Do 6fσ and 6gσ cross in NeLi¹²⁺?

An electron in ℝ³ has H = −½Δ − 10/r_A − 3/r_B in atomic units, with A and B fixed R apart. In ξ = (r_A+r_B)/R and η = (r_B−r_A)/R, the level 6fσ has axial angular momentum m = 0, 2 nodes in ξ and 3 nodes in η, and 6gσ has m = 0, one node in ξ and 4 nodes in η (the names are those of the united atom). Are their energies E(R) ever equal?

Bounds are rounded outwards (lower ones down, upper ones up). The column "apart by at least" and the percentage come from the printed bounds.

6fσ starts from charge 13's 6f as −169/72 − 0.1490R². 3sσ, 4pσ, 5dσ and 6fσ never cross, so at large R they end at −50/9 (n = 3 on A), −25/8 (n = 4 on A), −2 (n = 5 on A) and −25/18 (n = 6 on A), 6fσ with parabolic numbers n₁ = 2, n₂ = 3. There it is about −25/18 − 3/R − 27/(10R²).
6gσ starts from charge 13's 6g as −169/72 − 0.06774R². 2sσ, 3pσ, 4dσ, 5fσ and 6gσ never cross, so at large R they end at −25/2 (n = 2 on A), −50/9 (n = 3 on A), −25/8 (n = 4 on A), −2 (n = 5 on A) and −25/18 (n = 6 on A), 6gσ with parabolic numbers n₁ = 1, n₂ = 4. There it is about −25/18 − 3/R − 81/(10R²).
These series put 6fσ lower at small R and 6gσ lower at large R.

With E = −2p²/R², 2r_Ar_B(H−E) is the sum of X = −∂(ξ²−1)∂ + p²(ξ²−1) − 13Rξ on ξ > 1 and Y = −∂(1−η²)∂ + p²(1−η²) − 7Rη on |η| < 1. 6fσ pairs X's third eigenvalue α with Y's fourth β, and 6gσ the second with the fifth. As α + β grows with p and vanishes at the level, a level is above a trial energy exactly when its α + β > 0 there. On Laguerre and Legendre series, X and Y are diagonal plus a sum of squares. Dropping the squares beyond a cut gives exact floors under α and β, and zeroing the coefficients beyond it gives ceilings.
At R = 1.5 and p = 1.72, 6fσ has α ≤ −15.2 and β ≤ 14.7, so α + β ≤ −0.5; 6gσ has α ≥ −21.8 and β ≥ 22.1, so α + β ≥ 0.3. So 6fσ < −2(1.72/1.5)² < 6gσ.
At R = 2 and p = 2.35, 6fσ has α ≥ −15.9 and β ≥ 16.8, so α + β ≥ 0.9; 6gσ has α ≤ −24.2 and β ≤ 24.0, so α + β ≤ −0.2. So 6gσ < −2(2.35/2)² < 6fσ.
Hence they cross between 1.5 and 2. At 2, cuts at N Laguerre and L Legendre terms give:
N | L | 6gσ | 6fσ | apart by at least | time
4 | 6 | [−3.10, −2.67] | [−2.78, −2.58] | overlap | 6 ms
5 | 8 | [−2.827, −2.806] | [−2.666, −2.662] | 0.14 | 6 ms
5 | 10 | [−2.809, −2.808] | [−2.664, −2.662] | 0.144 | 6 ms

Bisecting [1.5, 2], with cuts that enclose each level to 1/30 of their difference before rounding:
R | 6fσ | 6gσ | lower | N, L (each the larger of the two levels')
1.8 | [−2.696, −2.695] | [−2.715, −2.714] | 6gσ | 6, 10
1.6 | [−2.714, −2.711] | [−2.617, −2.615] | 6fσ | 5, 9
1.7 | [−2.707, −2.706] | [−2.666, −2.664] | 6fσ | 6, 9
1.75 | [−2.702, −2.701] | [−2.690, −2.689] | 6fσ | 6, 10
1.78 | [−2.6979, −2.6978] | [−2.7048, −2.7047] | 6gσ | 6, 10
1.76 | [−2.7003, −2.7001] | [−2.6947, −2.6946] | 6fσ | 6, 10
1.77 | [−2.69904, −2.69903] | [−2.69971, −2.69968] | 6gσ | 6, 10
1.765 | [−2.6997, −2.6996] | [−2.6972, −2.6971] | 6fσ | 6, 10
A crossing lies in [1.765, 1.77], a range of 0.28%. The product RE falls as R grows, by the virial theorem, so the energy there is between 1.77×(−2.6991)/1.765 ≥ −2.707 and 1.765×(−2.6996)/1.77 ≤ −2.691, using long cuts for 6fσ's floor at 1.77 and its ceiling at 1.765.

There, uncertified, 6fσ has kinetic energy 2.49, ⟨ξ⟩ = 2.13 and ⟨η⟩ = −0.31 in its eigenfunctions of X and Y, and 6gσ has 3.59, 1.93 and −0.16, so the slopes differ by 1.10/1.77 ≈ 0.62. Both have m = 0, yet the non-crossing rule fails, because α is a further conserved quantity: about −15.8 for 6fσ and −23.1 for 6gσ.

Since RE falls, on a stretch [x, y] the difference 6fσ − 6gσ is at least (y × 6fσ's floor at y − x × 6gσ's ceiling at x)/y:
on [3.06, 4], (3.06×2.96 − 4×2.19)/4 ≥ 0.0744;
on [2.58, 3.06], (2.58×2.95 − 3.06×2.41)/3.06 ≥ 0.0772;
on [2.31, 2.58], (2.31×2.91 − 2.58×2.53)/2.58 ≥ 0.0754;
on [2.15, 2.31], (2.15×2.86 − 2.31×2.6)/2.31 ≥ 0.0619;
on [2.04, 2.15], (2.04×2.82 − 2.15×2.64)/2.15 ≥ 0.0357;
on [2, 2.04], (2×2.8 − 2.04×2.66)/2.04 ≥ 0.0850.
That excludes a crossing from 2 to 4.